Ising model on the pyrochlore lattice: how to share the energy among clusters

The infinite pyrochlore lattice has sites (0,0,0), (1,1,0), (1,0,1), (0,1,1), repeated with periods (2,2,0), (2,0,2) and (0,2,2), with metric R² = x² + y² + z². Each site has a spin σ = ±1, and H = Σ J σᵢσⱼ, counting each pair once, with couplings labelled by symmetry class.

class | R² | example | pairs per site
1 | 2 | (0,0,0) to (1,1,0) | 3
2 | 6 | (0,0,0) to (2,−1,1) | 6
3 | 8 | (0,0,0) to (−2,2,0), no site at its midpoint | 3

Bound the ground-state energy per site, E₀, for (J₁, J₂, J₃) = (5, 1, 1), (20, 9, 2) and (−4, 3, 3).

With spatial averages C = ⟨σᵢσⱼ⟩, the energy per site is E = 3J₁C₁ + 6J₂C₂ + 3J₃C₃. If a cluster's energy ε averages to E over its symmetry images, then E₀ ≥ min ε. Equal shares divide each coefficient by the number of such terms in the cluster. Optimized shares, from a linear program, move weight between terms that are congruent under the lattice's symmetries. Consistent marginals also allow differences of congruent products that are not in H, which average to zero too. Every bound is checked exactly on all states. The clusters need not be nested, and a site's letter also stands for its value.

sites | cluster | terms in C₁, C₂, C₃ | states up to symmetry
6 | a (1,1,0), b (2,2,0), c (1,0,1), d (3,2,1), e (2,0,2), f (3,1,2) | 6, 6, 3 | 13
7 | a (0,0,0), b (1,1,0), c (2,2,0), d (1,0,1), e (0,1,1), f (2,0,2), g (0,2,2) | 9, 6, 3 | 40
8 | a (2,−2,0), b (3,−1,0), c (0,0,0), d (1,1,0), e (2,−1,1), f (1,0,1), g (0,−2,2), k (3,1,2) | 7, 8, 6 | 84
12 | a (1,1,0), b (2,2,0), c (1,0,1), d (0,1,1), e (3,2,1), f (2,3,1), g (2,0,2), k (3,1,2), l (0,2,2), m (1,3,2), o (2,1,3), p (1,2,3) | 18, 24, 12 | 218
13 | a (2,0,−2), b (0,2,−2), c (0,−1,−1), d (−1,0,−1), e (2,−2,0), f (−1,−1,0), g (0,0,0), k (1,1,0), l (−2,2,0), m (1,0,1), o (0,1,1), p (0,−2,2), r (−2,0,2) | 12, 18, 12 | 828

The 7-site cluster can be checked by hand. The table below lists its states up to symmetry and a flip of all spins, with their sums of the terms in C₁, C₂, C₃, and their energies.
For (5, 1, 1), equal shares for (C₁, C₂, C₃) are (5/3, 1, 1), which gives ε₁ ≥ −8. Adding −(2/3)(bc + df + eg) + (2/3)(bd + be + de), which averages to 0, gives ε₁′ ≥ −6.
For (20, 9, 2), equal shares are (20/3, 9, 2), which gives ε₂ ≥ −68. Adding −(8/3)(bc + df + eg) + 6(bd + be + de) − (10/3)(ab + ad + ae), which averages to 0, gives ε₂′ ≥ −32.
For (−4, 3, 3), equal shares are (−4/3, 3, 3), which gives ε₃ ≥ −47/3. Adding −(2/3)(bc + df + eg) − (2/3)(bd + be + de) + (4/3)(ab + ad + ae), which averages to 0, gives ε₃′ ≥ −13.

abcdefg | sums of its terms | 3ε₁ | 3ε₁′ | 3ε₂ | 3ε₂′ | 3ε₃ | ε₃′
+++++++ | 9, 6, 3 | 72 | 72 | 360 | 360 | 45 | 15
++++++− | 7, 2, −1 | 38 | 42 | 188 | 204 | −19 | −5
+++++−− | 5, −2, −1 | 16 | 24 | 40 | 72 | −47 | −13
++++−++ | 1, 2, 3 | 20 | 16 | 92 | 56 | 41 | 15
++++−+− | 3, −2, −1 | 6 | −2 | 0 | −52 | −39 | −13
++++−−+ | −1, 2, −1 | −2 | −2 | 28 | 8 | 13 | 7
++++−−− | 1, −2, −1 | −4 | −8 | −40 | −76 | −31 | −9
+++−−++ | −3, −2, 3 | −12 | −12 | −96 | −96 | 21 | 7
+++−−+− | −1, −2, −1 | −14 | −18 | −80 | −96 | −23 | −9
+++−−−− | 1, −2, −1 | −4 | −12 | −40 | −72 | −31 | −13
++−++−− | 3, −6, 3 | 6 | 18 | −84 | −36 | −39 | −9
++−+−−+ | −3, 2, −1 | −12 | −8 | −12 | −16 | 21 | 11
++−+−−− | −1, −2, 3 | −2 | −2 | −56 | −76 | 13 | 7
++−−−++ | −5, 2, −1 | −22 | −18 | −52 | −36 | 29 | 11
++−−−+− | −3, 2, −1 | −12 | −12 | −12 | −12 | 21 | 7
++−−−−− | −1, 2, 3 | 10 | 6 | 52 | 36 | 49 | 15
+−+−−++ | −3, −6, 3 | −24 | −12 | −204 | −96 | −15 | −9
+−+−−+− | −1, −2, −1 | −14 | −6 | −80 | 12 | −23 | −13
+−+−−−− | 1, 2, −1 | 8 | 12 | 68 | 144 | 5 | −5
+−−−−−− | 3, 6, 3 | 42 | 42 | 240 | 300 | 69 | 15

For (5, 1, 1), take σ = −1 only at (0,0,0), (2,2,0), (1,5,0), (0,1,1), (3,2,1), (1,4,1), (1,3,2), (0,3,3), with periods (2,0,2), (2,4,−2), (−2,4,2) (16-site cell). Its moments (C₁, C₂, C₃) are (−1/3, 0, −1/3), so E₀ ≤ −6. The table gives a lowest state of each cluster under equal shares, and its lower bounds. Gaps, in brackets, are relative to the ordering energy (a uniformly random configuration’s energy minus this one’s), 6. Consistent marginals gain nothing over optimized shares on these clusters. An entry “same” repeats the bound to its left.

sites | lowest state | equal | optimized
6 | +−−++− | −12 (100%) | same
7 | +−+−−++ | −8 (33%) | −6
8 | +−+−+−−+ | −52/7 (24%) | −20/3 (11%)
12 | +−+−++−−+−+− | −22/3 (22%) | −6
13 | ++++−−−−−++++ | −8 (33%) | same

So E₀ = −6. On 7 sites equal shares pick +−+−−++, which, averaged over the cluster's symmetries, gives ⟨bd⟩ = 1 but ⟨bc⟩ = −1, although these are congruent.

For (20, 9, 2), take σ = −1 only where y ≡ 0 mod 2 (4-site cell). Its moments are (−1/3, −1/3, 1), so E₀ ≤ −32. Gaps, in brackets, are relative to the ordering energy, 32. Consistent marginals gain nothing over optimized shares on these clusters.

sites | lowest state | equal | optimized
6 | ++−−+− | −36 (13%) | same
7 | +−+−−++ | −68 (113%) | −32
8 | ++++−−++ | −396/7 (77%) | −112/3 (17%)
12 | ++−−−−++++−− | −32 | same
13 | ++++−−−−−++++ | −40 (25%) | same

So E₀ = −32.

For (−4, 3, 3), take σ = −1 only where y ≡ 0, 1 mod 4 (8-site cell). Its moments are (1/3, −1/3, −1/3), so E₀ ≤ −13. Gaps, in brackets, are relative to the ordering energy, 13. Consistent marginals gain nothing over optimized shares on these clusters.

sites | lowest state | equal | optimized
6 | +++−−− | −19 (46%) | same
7 | +++++−− | −47/3 (21%) | −13
8 | ++−−+−++ | −144/7 (58%) | −13
12 | ++++++−−−−−− | −47/3 (21%) | −13
13 | ++−−+−−−+−−++ | −18 (38%) | −13

So E₀ = −13. On 7 sites equal shares pick +++++−−, which gives ⟨ab⟩ = 1 but ⟨bc⟩ = −1/3.

The linear programs for the two largest clusters took 0.09 s on 12 sites and 0.3 s on 13 sites.